Three lower bounds compared for a quadratic-plus-quartic potential in three dimensions

(a) A particle in three dimensions has H = −∇² + V with V = 9r⁴ + r²/2 (ħ²/2m = 1). E₀ is its lowest energy with angular momentum ℓ = 1. Bound E₀ by a solvable potential, by a factorization and by Temple's inequality.
(b) As in (a), with ℓ = 2.

Bounds are rounded outwards (lower ones down, upper ones up). Gaps, percentages and ratios of misses come from the rounded numbers as printed.

(a) Writing ψ = rYf(r), with Y a spherical harmonic, makes f a radial function in 5 dimensions, with ∇²f = f″ + 4f′/r and weight r⁴.

The harmonic potential V₀ = 49r²/4 has levels eₙ = (7/2)(4n + 5). Since
  V − V₀ + 31/8 = 9r⁴ − 47r²/4 + 31/8 = 9(r² − 47/72)² + 23/576 ≥ 0
min–max gives E₀ ≥ 35/2 − 31/8 = 109/8.

For real W(r), integrating ‖f′ + Wf‖² by parts gives H = A†A + U, with A = d/dr + W and U = V + div W − W², where div W = W′ + 4W/r (it is enough to treat f that vanish near r = 0). As A†A ≥ 0, E₀ ≥ inf U, and a number lies under U if the difference can be written with no negative term. With W = kr² + br + a, U = (9 − k²)r⁴ − 2bkr³ + (−2ak − b² + 1/2)r² + (6k − 2ab)r + 5b − a² + 4a/r, and inf U is largest near a = 0.375, b = 1.50 and k = 2.23. For W = 89r²/40 + 3r/2 + 3/8,
  div W = 267r/20 + 15/2 + 3/(2r) and W² = 7921r⁴/1600 + 267r³/40 + 627r²/160 + 9r/8 + 9/64
  U = 6479r⁴/1600 − 267r³/40 − 547r²/160 + 489r/40 + 471/64 + 3/(2r)
  r(U − 601/40) = 6479r⁵/1600 − 267r⁴/40 − 547r³/160 + 489r²/40 − 2453r/320 + 3/2 = (r − 1)²[(r − 1/2)²(6479r/1600 + 458679/89600) + (31713/89600)(r − 45/62)²] + (3/32)(r − 3/5)² ≥ 0
so E₀ ≥ 601/40 = 15.025.

Let E₁ be the next level in this sector. The harmonic potential V₀ = 16r² has levels eₙ = 4(4n + 5). Since
  V − V₀ + 27/4 = 9r⁴ − 31r²/2 + 27/4 = 9(r² − 31/36)² + 11/144 ≥ 0
min–max gives E₁ ≥ 36 − 27/4 = 117/4. If E₁ ≥ ρ, then (H − E₀)(H − ρ) ≥ 0, so a state of mean energy η < ρ and variance σ² gives Temple's bounds η − σ²/(ρ − η) ≤ E₀ ≤ η.

For f = φ = e^(−2r²), (H − 20)f = (9r⁴ − 31r²/2)φ. Averaging over the normalized φ², ⟨rⁿ⁺²⟩/⟨rⁿ⟩ = (n + 5)/8, so ⟨r²⟩ = 5/8, ⟨r⁴⟩ = 35/64, ⟨r⁶⟩ = 315/512 and ⟨r⁸⟩ = 3465/4096. Then
  (f, (H − 20)f) = ⟨9r⁴ − 31r²/2⟩ = 315/64 − 155/16 = −305/64
  ‖(H − 20)f‖² = ⟨81r⁸ − 279r⁶ + 961r⁴/4⟩ = 280665/4096 − 87885/512 + 33635/256 = 115745/4096
so η = 20 − 305/64 = 975/64 and σ² = 115745/4096 − (305/64)² = 355/64. Thus E₀ ≥ 975/64 − (355/64)/(117/4 − 975/64) > 14.838.

So 15.025 ≤ E₀ ≤ 15.235, a gap of 1.4% of the height above the bottom of the well. Numerically (uncertified) E₀ ≈ 15.1049. On the same scale the lower bounds 13.625, 15.025 and 14.838 miss it by 9.8%, 0.53% and 1.8%, and the upper by 0.86%. Here the factorization comes 0.2669/0.0799 ≈ 3.3 times closer than Temple's inequality.

(b) Writing ψ = r²Yf(r), with Y a spherical harmonic, makes f a radial function in 7 dimensions, with ∇²f = f″ + 6f′/r and weight r⁶.

The harmonic potential V₀ = 16r² has levels eₙ = 4(4n + 7). Since
  V − V₀ + 27/4 = 9r⁴ − 31r²/2 + 27/4 = 9(r² − 31/36)² + 11/144 ≥ 0
min–max gives E₀ ≥ 28 − 27/4 = 85/4.

For real W(r), integrating ‖f′ + Wf‖² by parts gives H = A†A + U, with A = d/dr + W and U = V + div W − W², where div W = W′ + 6W/r (it is enough to treat f that vanish near r = 0). With W = kr² + br + a, U = (9 − k²)r⁴ − 2bkr³ + (−2ak − b² + 1/2)r² + (8k − 2ab)r + 7b − a² + 6a/r, and inf U is largest near a = 0.493, b = 1.50 and k = 2.31. For W = 23r²/10 + 3r/2 + 1/2,
  div W = 92r/5 + 21/2 + 3/r and W² = 529r⁴/100 + 69r³/10 + 91r²/20 + 3r/2 + 1/4
  U = 371r⁴/100 − 69r³/10 − 81r²/20 + 169r/10 + 41/4 + 3/r
  r(U − 229/10) = 371r⁵/100 − 69r⁴/10 − 81r³/20 + 169r²/10 − 253r/20 + 3 = (r − 2/3)²[(371/100)r(r − 1)² + (82/15)(r − 901/820)² + 117/4000] + (2401/35424)(r − 218/245)² ≥ 0
so E₀ ≥ 229/10 = 22.9.

The harmonic potential V₀ = 25r² has levels eₙ = 5(4n + 7). Since
  V − V₀ + 67/4 = 9r⁴ − 49r²/2 + 67/4 = 9(r² − 49/36)² + 11/144 ≥ 0
min–max gives E₁ ≥ 55 − 67/4 = 153/4.

For f = φ = e^(−9r²/4), (H − 63/2)f = (9r⁴ − 79r²/4)φ. Averaging over the normalized φ², ⟨rⁿ⁺²⟩/⟨rⁿ⟩ = (n + 7)/9, so ⟨r²⟩ = 7/9, ⟨r⁴⟩ = 7/9, ⟨r⁶⟩ = 77/81 and ⟨r⁸⟩ = 1001/729. Then
  (f, (H − 63/2)f) = ⟨9r⁴ − 79r²/4⟩ = 7 − 553/36 = −301/36
  ‖(H − 63/2)f‖² = ⟨81r⁸ − 711r⁶/2 + 6241r⁴/16⟩ = 1001/9 − 6083/18 + 43687/144 = 11039/144
so η = 63/2 − 301/36 = 833/36 and σ² = 11039/144 − (301/36)² = 4375/648. Thus E₀ ≥ 833/36 − (4375/648)/(153/4 − 833/36) = 24689/1088 > 22.692.

So 22.900 ≤ E₀ ≤ 23.139, a gap of 1.0% of the height above the bottom of the well. Numerically (uncertified) E₀ ≈ 22.9622. On the same scale the lower bounds 21.250, 22.900 and 22.692 miss it by 7.5%, 0.27% and 1.2%, and the upper by 0.77%. Here the factorization comes 0.2702/0.0622 ≈ 4.3 times closer than Temple's inequality.